Spectral gap of a quantum graph with 14 vertices and 21 wires

The wires are AB, AM, BG, CF, DJ, DL, EG, GI, GJ, GL, HJ, HK, IL, JK of length 1; AC, BD, CE, CK, EI, FH, FN of length 2. The Hamiltonian is −d²/dx², with ψ continuous and outgoing slopes that add up to zero at each vertex, so λ₁ = 0. Bound the gap λ₂. Does deleting a wire raise it or lower it?

Bounds are rounded outwards (lower ones down, upper ones up). Percentages and ratios come from the printed bounds.

Cutting AM or FN disconnects the graph, so rearrangement compares it only with an interval of the same length 28 (Nicaise): λ₂ ≥ π²/784 ≥ 0.0125.

From above, take ψ linear on each wire, with A = −2, B = −3, C = 3, D = −3, E = −3, F = 7, G = −3, H = 2, I = −4, J = −1, K = 1, L = −4, M = −2, N = 12.

wire | ℓ | ∫ψ′² | ∫ψ | ∫ψ²
AB | 1 | 1 | −5/2 | 19/3
AC | 2 | 25/2 | 1 | 14/3
AM | 1 | 0 | −2 | 4
BD | 2 | 0 | −6 | 18
BG | 1 | 0 | −3 | 9
CE | 2 | 18 | 0 | 6
CF | 1 | 16 | 5 | 79/3
CK | 2 | 2 | 4 | 26/3
DJ | 1 | 4 | −2 | 13/3
DL | 1 | 1 | −7/2 | 37/3
EG | 1 | 0 | −3 | 9
EI | 2 | 1/2 | −7 | 74/3
FH | 2 | 25/2 | 9 | 134/3
FN | 2 | 25/2 | 19 | 554/3
GI | 1 | 1 | −7/2 | 37/3
GJ | 1 | 4 | −2 | 13/3
GL | 1 | 1 | −7/2 | 37/3
HJ | 1 | 9 | 1/2 | 1
HK | 1 | 1 | 3/2 | 7/3
IL | 1 | 0 | −4 | 16
JK | 1 | 4 | 0 | 1/3
all | 28 | 100 | −2 | 1234/3

With its mean removed, λ₂ ≤ 100/(1234/3 − (−2)²/28) = 420/1727 ≤ 0.2432.

On all such functions, ∫ψ′² − 0.21∫ψ² has the diagonal (2.22, 2.22, 2.01, 2.22, 1.65, 1.65, 4.65, 2.22, 2.22, 3.72, 2.22, 2.79, 0.93, 0.36) and the off-diagonals −1.035 for ℓ = 1 and −0.57 for ℓ = 2. Of its pivots 2.22, 1.74, 1.82, 2.03, 1.47, 0.990, 3.04, 1.88, 1.23, 1.59, −2.08, 2.88, 0.406, 0.075, one is negative, so these functions' gap exceeds 0.21. The rest of a general ψ vanishes at the vertices, adds its energy without a cross term, and costs at least π²/4. By Cauchy–Schwarz, 1/λ₂ ≤ 1/0.21 + 4/π², so λ₂ ≥ 0.1935. Dividing the wires into equal elements, the same two arguments give:

length | nodes | lower | upper | width/upper | time
1 | 21 | 0.2239 | 0.2292 | 2.3% | 1 ms
1/2 | 49 | 0.2246 | 0.2260 | 0.62% | 3 ms
1/4 | 105 | 0.22483 | 0.22516 | 0.15% | 7 ms
1/8 | 217 | 0.224876 | 0.224957 | 0.036% | 30 ms

On a wire of length ℓ, a solution of energy k² is fixed by its end values, which allows an exact count. The number of levels below k² is Σ⌊kℓ/π⌋ plus the number of negative Gaussian pivots of the vertex matrix with diagonal Σ cot kℓ and off-diagonals −1/sin kℓ.

Here every kℓ is below π, so only the pivots count.

k | pivots, A to N | count
0.47422 | 4.61, 3.57, 3.68, 4.18, 2.97, 1.89, 6.06, 3.77, 2.22, 2.44, −10.7, 4.66, 0.781, 4.2×10⁻⁵ | 1
0.47423 | 4.61, 3.57, 3.68, 4.18, 2.97, 1.89, 6.06, 3.77, 2.21, 2.44, −10.7, 4.66, 0.781, −2.4×10⁻⁵ | 2

The count alone gives 0.2248846 ≤ λ₂ ≤ 0.2248941, and its lower bound is 18 times the first one.

Deleting a wire removes both a connection and some length. The same count is repeated for each wire that lies on a loop.

deleted | trial ψ at its vertices | new λ₂ ≥ | new λ₂ ≤ | change of midpoint
CE | 3, −3 | 0.17027 | 0.17028 | −24%
AC | −2, 3 | 0.17127 | 0.17128 | −24%
FH | 7, 2 | 0.18479 | 0.18480 | −18%
CF | 3, 7 | 0.11767 | 0.11768 | −48%
HJ | 2, −1 | 0.18541 | 0.18542 | −18%
CK | 3, 1 | 0.22243 | 0.22244 | −1.1%
DJ | −3, −1 | 0.19393 | 0.19394 | −14%
GJ | −3, −1 | 0.18993 | 0.18995 | −16%
JK | −1, 1 | 0.20060 | 0.20061 | −11%
AB | −2, −3 | 0.15427 | 0.15428 | −31%
DL | −3, −4 | 0.22510 | 0.22512 | +0.1%
EI | −3, −4 | 0.23153 | 0.23154 | +3.0%
GI | −3, −4 | 0.22936 | 0.22937 | +2.0%
GL | −3, −4 | 0.23012 | 0.23013 | +2.3%
HK | 2, 1 | 0.22307 | 0.22308 | −0.81%
BD | −3, −3 | 0.23516 | 0.23517 | +4.6%
BG | −3, −3 | 0.22761 | 0.22762 | +1.2%
EG | −3, −3 | 0.22385 | 0.22386 | −0.46%
IL | −4, −4 | 0.23282 | 0.23283 | +3.5%

Among these, the largest rise is 4.6%, for BD, and the largest fall is 48%, for CF.